A sum of squares for a Heisenberg magnet on an infinite decorated chain of four sites per cell

Site i has spin sᵢ and spin vector Sᵢ (ħ = 1). H is the sum of h over all shifts of the site numbers by multiples of 4. Enclose the ground-state energy per cell, e₀, for
  h = S₁·S₂ + S₁·S₄ + S₁·S₅ + S₃·S₄ + S₃·S₅ + S₄·S₆ + S₄·S₇, with all spins 1/2

The aim is to write the energy as a constant plus squares A†A, whose means cannot be negative. Write [i j] for 4Sᵢ·Sⱼ. For spins ½, [i j]² = 3 − 2[i j] and [i j][j k] + [j k][i j] = 2[i k]. H is unchanged by shifts. Average the ground state over them, and write ≃ between operators that then have equal means. Let K = 4h = [1 2] + [1 4] + [1 5] + [3 4] + [3 5] + [4 6] + [4 7], and take
  A₁ = 4 + [1 5] + [3 5] + [5 6]
    A₁² = 25 + 6[1 5] + 6[3 5] + 6[5 6] + 2[1 3] + 2[1 6] + 2[3 6] ≃ 25 + 6[1 5] + 6[3 5] + 6[1 2] + 2[1 3] + 2[1 6] + 2[3 6]
  A₂ = 2 − [1 6] − [3 6]
    A₂² = 10 − 6[1 6] − 6[3 6] + 2[1 3]
  A₃ = [1 7] + [3 7] + 2[5 7] + [6 7]
    A₃² = 21 − 2[1 7] + 2[1 3] + 4[1 5] + 2[1 6] − 2[3 7] + 4[3 5] + 2[3 6] − 8[5 7] + 4[5 6] − 2[6 7] ≃ 21 − 2[1 7] − 6[1 3] + 4[1 5] + 2[1 6] − 2[3 7] + 4[3 5] + 2[3 6] + 4[1 2] − 2[2 3]
  A₄ = 6 + [1 4] + [3 4] + [4 6] + [4 7]
    A₄² = 48 + 10[1 4] + 10[3 4] + 10[4 6] + 10[4 7] + 2[1 3] + 2[1 6] + 2[1 7] + 2[3 6] + 2[3 7] + 2[6 7] ≃ 48 + 10[1 4] + 10[3 4] + 10[4 6] + 10[4 7] + 2[1 3] + 2[1 6] + 2[1 7] + 2[3 6] + 2[3 7] + 2[2 3]
Let W = A₁² + A₂² + A₃² + A₄², and compare it with the energy term by term:
operator | coefficient in W | in 10K
[1 2] | 6 + 4 = 10 | 10
[1 4] | 10 | 10
[1 5] | 6 + 4 = 10 | 10
[3 4] | 10 | 10
[3 5] | 6 + 4 = 10 | 10
[4 6] | 10 | 10
[4 7] | 10 | 10
[1 3] | 2 + 2 − 6 + 2 = 0 | 0
[1 6] | 2 − 6 + 2 + 2 = 0 | 0
[3 6] | 2 − 6 + 2 + 2 = 0 | 0
[1 7] | −2 + 2 = 0 | 0
[3 7] | −2 + 2 = 0 | 0
[2 3] | −2 + 2 = 0 | 0
1 | 25 + 10 + 21 + 48 = 104 | 0
So 10K ≃ W − 104. As ⟨W⟩ ≥ 0, 4e₀ ≥ −52/5 = −10.4.

For an upper bound, take the state, repeated every four sites, with
  S₃ + S₆ (spin 1) and S₄ + S₅ (spin 1) coupled to spin 0, with scalar product −2
In a group of sites at its largest spin p, Sᵢ acts as sᵢ/p times the group's spin, and an inner bond gives sᵢsⱼ. A bond between separate factors of the state gives ⟨Sᵢᶻ⟩⟨Sⱼᶻ⟩. This gives ⟨h⟩ = −1/2 − 1/2 − 1/2 − 1/2 = −2.

Hence −2.6 ≤ e₀ ≤ −2, a gap of 30% of the trial energy's depth below the spectrum's mean (at 0). A ring of 12 sites gives −2.188 (uncertified).